The binding threshold of a well with an algebraic tail in four dimensions

(a) A particle in four dimensions has H = −∇² + V with V = gP and P = 1/(1 + r²)² − (5/2)/(1 + r²)³ (ħ²/2m = 1). Enclose the coupling g* > 0 above which it has a negative level with angular momentum ℓ = 1.
(b) As in (a), with P = 1/(1 + r²)² − 4/(1 + r²)³.

Bounds are rounded outwards (lower ones down, upper ones up). Gaps and percentages come from the rounded numbers as printed.

(a) Writing ψ = rYf(r), with Y a spherical harmonic, makes f a radial function in 6 dimensions, with ∇²f = f″ + 5f′/r and weight r⁵. Put y = 1/(1 + r²) ∈ (0, 1], so that y′ = −2ry², r² = 1/y − 1 and P = y² − 5y³/2. For real W(r), integrating ‖f′ + Wf‖² by parts gives H = A†A + U, with A = d/dr + W and U = V + div W − W², where div W = W′ + 5W/r. As A†A ≥ 0, H ≥ inf U, and a number lies under U if the difference can be written with no negative term. If U ≥ 0 at some g, nothing binds there or at any smaller g.

At g = 38, W = r(3y + 8y²) has
  div W = 12y + 22y² + 32y³ and W² = 9y + 39y² + 16y³ − 64y⁴
  U = 3y + 21y² − 79y³ + 64y⁴ = y(y − 2/3)²(19/3 + 64y) + 5y/27 + y² ≥ 0
so g* ≥ 38.

At g = 41, W = r(7y/2 + 19y²/2 − 5y³/2) has
  div W = 14y + 26y² + 38y³ − 15y⁴ and W² = 49y/4 + 217y²/4 + 25y³/4 − 481y⁴/4 + 215y⁵/4 − 25y⁶/4
  U = 7y/4 + 51y²/4 − 283y³/4 + 421y⁴/4 − 215y⁵/4 + 25y⁶/4 = y²(y − 2/3)²[(1 − y)(235/6 − 25y/4) + 11/4] + (575/108)y(y − 127/230)² + 1259y/9936 ≥ 0
so g* ≥ 41.

Take f = (1 + y)φ with φ = y⁴. Averaging over the normalized φ², ⟨yⁿ⁺¹⟩/⟨yⁿ⟩ = (n + 5)/(n + 8), so ⟨y⟩ = 5/8, ⟨y²⟩ = 5/12, ⟨y³⟩ = 7/24, ⟨y⁴⟩ = 7/33 and ⟨y⁵⟩ = 7/44. Then
  kinetic = ⟨64y + 96y² − 60y³ − 100y⁴⟩ = 40 + 40 − 35/2 − 700/33 = 2725/66
  potential/g = ⟨y² − y³/2 − 4y⁴ − 5y⁵/2⟩ = 5/12 − 7/48 − 28/33 − 35/88 = −515/528
so it binds once g > (2725/66)/(515/528) = 4360/103, and g* ≤ 4360/103 < 42.34.

So 41.00 ≤ g* ≤ 42.34, a gap of 3.2% of g* itself. Numerically (uncertified) g* ≈ 42.047. On the same scale the lower bounds 38.00 and 41.00 miss it by 9.6% and 2.5%, and the upper by 0.70%.

(b) Put y = 1/(1 + r²) ∈ (0, 1], so that y′ = −2ry², r² = 1/y − 1 and P = y² − 4y³.

At g = 17, W = r(4y + 5y²) has
  div W = 16y + 18y² + 20y³ and W² = 16y + 24y² − 15y³ − 25y⁴
  U = 11y² − 33y³ + 25y⁴ = 25y²(y − 33/50)² + 11y²/100 ≥ 0
so g* ≥ 17.

Take f = (1 + 2y)φ with φ = y³. Averaging over the normalized φ², ⟨yⁿ⁺¹⟩/⟨yⁿ⟩ = (n + 3)/(n + 6), so ⟨y⟩ = 1/2, ⟨y²⟩ = 2/7, ⟨y³⟩ = 5/28, ⟨y⁴⟩ = 5/42 and ⟨y⁵⟩ = 1/12. Then
  kinetic = ⟨36y + 156y² + 64y³ − 256y⁴⟩ = 18 + 312/7 + 80/7 − 640/21 = 914/21
  potential/g = ⟨y² − 12y⁴ − 16y⁵⟩ = 2/7 − 10/7 − 4/3 = −52/21
so it binds once g > (914/21)/(52/21) = 457/26, and g* ≤ 457/26 < 17.58.

So 17.00 ≤ g* ≤ 17.58, a gap of 3.3% of g* itself. Numerically (uncertified) g* ≈ 17.464. On the same scale the lower bound misses it by 2.7%, and the upper by 0.66%.